A particle in a convex pentagon

The vertices are A(0, 0), B(4, 2), C(4, 4), D(2, 4) and E(0, 1). Bound the lowest eigenvalue λ of the continuum −∇² with hard walls.

Bounds are rounded outwards (lower ones down, upper ones up), and mean energies are rounded up. Gaps and errors come from the printed bounds.

Each side has a linear function d that vanishes on it, and a point's distance from it is d/|∇d|.

side | function | length | value at (5/2, 5/2) | length/distance
AB | d₁ = 2y − x | 2√5 | 5/2 | 4
BC | d₂ = 4 − x | 2 | 3/2 | 4/3
CD | d₃ = 4 − y | 2 | 3/2 | 4/3
DE | d₄ = 3x + 2 − 2y | √13 | 9/2 | 26/9
EA | d₅ = x | 1 | 5/2 | 2/5

The area is S = 9, the perimeter P = 13.078, and the last column adds up to Q = 9.9556. As 3d₁ + 4d₃ + d₄ = 18, the inradius is R ≤ 18/(3√5 + 4 + √13) ≤ 1.258. With j = 2.4048255… the first zero of J₀, the classical inequalities for convex regions give:

name | inequality | bound
Hersch | λ ≥ (π/2R)² | 1.559
Makai | λ ≥ (πP/4S)² | 1.302
Faber–Krahn | λ ≥ πj²/S | 2.018
Pólya–Szegő | λ ≤ j²Q/2S | 3.199
Pólya | λ ≤ (πP/2S)² | 5.210

Next, |∇ψ|² = (∂yψ)² + (∂xψ)². The longest chords in these directions are 3×(0, 1) (between D and (2, 1)) and (10/3)×(1, 0) (between B and (2/3, 2)). On a chord t×v, the squared derivative along v costs at least π²/t², so λ ≥ π²(1/9 + 9/100) ≥ 1.984.

Barta's bound is the infimum of −∇²φ/φ for a positive φ. With φ = d₁^0.8 d₂^0.5 d₃^0.5 d₄^0.7 d₅^0.3 that ratio is

0.8/d₁² + 0.25/d₂² + 0.25/d₃² + 2.73/d₄² + 0.21/d₅² − 0.8/(d₁d₂) + 1.6/(d₁d₃) + 7.84/(d₁d₄) + 0.48/(d₁d₅) + 2.1/(d₂d₄) + 0.3/(d₂d₅) − 1.4/(d₃d₄) − 1.26/(d₄d₅).

Exact Bernstein coefficients on 13 triangles show it to be at least 1.54. At (2.5, 2.7), where d = (2.9, 1.5, 1.3, 4.1, 2.5), it is 1.552. This bound is below Faber–Krahn's.

Crouzeix–Raviart elements prove λ₂ ≥ 4.91, so Temple's bound is mean − variance/(4.91 − mean). The trial states are d₁d₂d₃d₄d₅ times a polynomial. The mean energy and variance below belong to the polynomial that is best for Temple, and Rayleigh's upper bound has its own.

degree | terms | mean | variance | Temple | Rayleigh | gap/Rayleigh | time
0 | 1 | 3.031 | 4.54 | 0.614 | 3.031 | 80% | 7 ms
1 | 3 | 2.7261 | 0.732 | 2.390 | 2.725 | 12% | 8 ms
2 | 6 | 2.757 | 0.550 | 2.501 | 2.703 | 7.5% | 10 ms
4 | 15 | 2.830 | 0.501 | 2.589 | 2.688 | 3.7% | 20 ms
6 | 28 | 2.826 | 0.422 | 2.623 | 2.686 | 2.3% | 30 ms
8 | 45 | 2.77781 | 0.296 | 2.638 | 2.68525 | 1.8% | 40 ms

Lehmann–Goerisch with 631 quintic finite-element functions gives 2.685030 ≤ λ ≤ 2.685033. Measured from the latter, Temple's error at degree 8 is about 220 times Rayleigh's. At E, with 146.3°, ψ grows as r^1.23, but these polynomials as r².